Delsarte–Yudin bounds for 58 pure states on ℂP⁴ with the inverse-cube repulsion 1/r³

N = 58 pure states of a system with 5 levels act as classical particles. Unit vectors x and y have the distance r = √(1 − |⟨x,y⟩|²). The energy E sums 1/r³ over all 1653 pairs, and E₀ is its minimum.

Bounds are rounded outwards (lower ones down, upper ones up). Gaps come from the printed bounds, and shares of the gap are rounded so that they add up.

With t = |⟨x,y⟩|², a pair has f(t) = 1/(1 − t)^(3/2). The zonal polynomials of ℂP⁴ are P₁ = (5t − 1)/4, P₂ = (21t² − 12t + 1)/10, P₃ = (84t³ − 84t² + 21t − 1)/20, P₄ = (330t⁴ − 480t³ + 216t² − 32t + 1)/35, … By the addition theorem, each structure factor S_k = 1 + (1/29) Σ_pairs P_k(t) is a sum of squares. For h = Σ c_k P_k,
E = 1682 c₀ − 29 h(1) + Σ_pairs (f − h) + 29 Σ_(k≥1) c_k S_k,
so E₀ ≥ 1682 c₀ − 29 h(1) if h ≤ f and c₁, c₂, … ≥ 0.

Where should h touch f? The uniform moments are ⟨t^j⟩ = 1/5, 1/15, 1/35, … If S₁ to S_m vanished, a particle's 57 partners would have Σ t^j = 58⟨t^j⟩ − 1 = 53/5, 43/15, 23/35, … up to j = m. Rule m, the Gauss or Radau quadrature for these sums, puts w partners at each root t of a polynomial. As f's derivatives are nonnegative, its Hermite interpolant there is an h ≤ f. Each has c_k ≥ 0, and proves E₀ ≥ 29 Σ w f. The last column is the rule's own 1 + Σ w P_(m+1)(t), which no real configuration can make negative. All entries are calculated from the unrounded t and w.
m | polynomial | t (w) | f(t) | lower bound | S_(m+1)
1 | 285t − 53 | 0.186 (57) | 1.362 | 2250.6 | −1.9
2 | t(159t − 43) | 0 (17.8), 0.270 (39.2) | 1.000, 1.605 | 2340.40 | 0.50
At m = 3, 693t² − 96t − 17 has a root outside (0, 1). Rule 2 has S₄ = 2.0, S₅ = 0.34, S₆ = 1.2, S₇ = 0.98, S₈ = 1.0, and nothing negative up to k = 14, so by duality those degrees add nothing.

For an explicit h of degree 2, round the nodes to 0, 0.25, 0.25 (doubled where h is tangent). Calculated unrounded and shown to 5 decimals, f's divided differences are
order 0: 1, 1.5396, 1.5396
order 1: 2.1584, 3.0792
order 2: 3.68319
h = 1 + 2.1584t + 3.68319t(t − 0.25)
= 1 + 1.2376t + 3.68319t²
= 1.49307 + 2.67383 P₁ + 1.7539 P₂.
Here f − h = t(t − 0.25)² f⁽³⁾(ξ)/6 ≥ 0, h(1) = 5.9208 and E₀ ≥ 2339.6.

The best of 1000 numerical descents has, numerically, 9 kinds of site, with t from 0 to 0.369. Its verified energy gives 2340.40 ≤ E₀ ≤ 2345.99. Random positions average 2644.8, so the correlation energy (the amount that the upper bound saves) is 298.8. Relative to the correlation energy, the gap is 32% at degree 1 and 1.9% at 2.

Of the remaining gap of 5.59, Σ (f − h) supplies 73.7% (all shares are uncertified, and from unrounded values). Here the trial's pairs are assigned to the relaxed optimum's nearest shell in t:
r | partners, relaxed | partners, trial | share of gap
0.854 | 39.2 | 38.93 | 54.6%
1.000 | 17.8 | 18.07 | 19.1%
The S_k supply 26.3%. Forbidding P_k at degree 2 adds the last column to the relative gap. A 0 means zero within the solvers' tolerance.
k | c_k | relaxed S_k | trial S_k | share of gap | loss
1 | 2.74 | 0 | 0.00043 | 0.6% | 230%
2 | 1.87 | 0 | 0.026 | 25.7% | 30%

No slack term can exceed the gap, so a ground state has every r ≥ 0.46 (by interval bounds on the last f − h; the trial's least is 0.794) and S₁ ≤ 5.59/(29c₁) ≤ 0.071.